Bosons in a Landau level at ν = 1 with V₀ and V₂ repulsion: bounds in the thermodynamic limit

Bosons are restricted to a Landau level of the infinite plane, at filling ν = 1. Pairs of relative angular momentum m have the energies V₀ = 0.5 and V₂ = 1, and the others none. The magnetic length is 1. Bound e, the least energy per particle of a translation-invariant state.

Bounds are rounded outwards (lower ones down, upper ones up). Gaps come from the printed numbers.

Uncorrelated bosons have e₀ = 2ν Σ V_m = 3. A condensate with one vortex per cell has e = ν Σ_G u(G) over the reciprocal lattice, with u = Σ V_m L_m(G²) exp(−G²/2) = (3/2 − 2 G² + (1/2) G⁴) exp(−G²/2). Averaged over translations, these bound e from above. Each u is taken at the unrounded G, and r collects the further shells and the rounding.
Triangular, G ≈ 0, 2.69, 4.67, 5.39: 1·[1.5 + 6·0.354 + 6·0.00366 + 6·0.000182 + r] ≤ 3.65, with r ≈ −0.002.
Square, G ≈ 0, 2.51, 3.54, 5.01: 1·[1.5 + 4·0.375 + 4·0.103 + 4·0.000931 + r] ≤ 3.42, with r ≈ 0.0009.
Rectangular of aspect 2.75 (the best of 32 further shapes), G ≈ 0, 1.51, 3.02, 4.16: 1·[1.5 + 2·(−0.147) + 2·0.259 + 2·0.0206 + r] ≤ 1.82, with r ≈ 0.05.

The pair projector on m has the Fourier transform 4π L_m(q²) exp(−q²/2), with Laguerre's L_m. A positive-definite interaction costs at least its Hartree energy less its self-energy, which for that projector is ν − (−1)^m per particle. Pairs with odd m don't occur, so their energies can be changed freely, and the others can be lowered. So use any pair energies w_m with w_m ≤ V_m for even m and P(x) = Σ w_m L_m(x) ≥ 0 for x = q² ≥ 0. Then e ≥ 2 Σ_odd w_m.
With w₀, …, w₃ = 0.5, 0.207, 0.146, 0, Σ w_m L_m(x) = 0.853 − 0.499 x + 0.146 x²/2!. An exact root count shows P ≥ 0, with a local minimum of 0.00026 at q ≈ 1.85. So e ≥ 0·0.646 + 2·0.207 ≥ 0.41.
With w₀, …, w₅ = 0.5, 0.222, 0.194, 0.059, 0, −0.008, Σ w_m L_m(x) = 0.967 − 0.747 x + 0.291 x²/2! + 0.021 x³/3! − 0.04 x⁴/4! + 0.008 x⁵/5!. An exact root count shows P ≥ 0, with local minima of 0.00067 at q ≈ 1.64 and 0.44 at q ≈ 3.78. So e ≥ 0·0.694 + 2·0.273 ≥ 0.54.

The table gives the best such bound, with w_m to six places, as more m are used, so its rows are separate certificates that can beat the more coarsely rounded working above. It also describes the dual optimum (uncertified): the rings where P = 0, which carry all its structure factor, and its pairs per particle in each channel, which would be 2 without correlations.
m ≤ | e ≥ | gap | first rings, q | pairs, m = 0, 2, … | time
1 | 0.00 | 154% | – | – | 0.2 s
3 | 0.41 | 119% | 1.85 | 0.83, 0 | 0.3 s
5 | 0.55 | 108% | 1.64, 3.85 | 1.10, 0, 5.75 | 0.5 s
7 | 0.55 | 108% | 1.64, 3.82 | 1.11, 0, 5.64, 0 | 0.5 s
9 | 0.55 | 108% | 1.63, 3.77 | 1.12, 0, 5.45, 0.98 | 0.5 s
13 | 0.57 | 106% | 1.61, 3.55, 4.32 | 1.14, 0, 5.03, 2.30 | 0.5 s
21 | 0.57 | 106% | 1.61, 3.52, 4.23 | 1.14, 0, 4.99, 2.38 | 0.8 s
33 | 0.57 | 106% | 1.61, 3.50, 4.07 | 1.15, 0, 4.97, 2.43 | 1 s
So 0.57 ≤ e ≤ 1.82, with the lower bound from the row m ≤ 13, whose own certificate isn't printed. Gaps are shares of e₀ − 1.82 = 1.18, and include the trial state's error.

Other fillings, with m ≤ 21:
ν | e ≥ | e ≤ | best state tried
2/3 | 0.24 | 1.21 | rectangular of aspect 2.75
3/2 | 1.07 | 2.73 | rectangular of aspect 2.75
3 | 2.61 | 5.45 | rectangular of aspect 2.75
6 | 5.77 | 10.89 | rectangular of aspect 2.75
20 | 20.70 | 36.29 | rectangular of aspect 2.75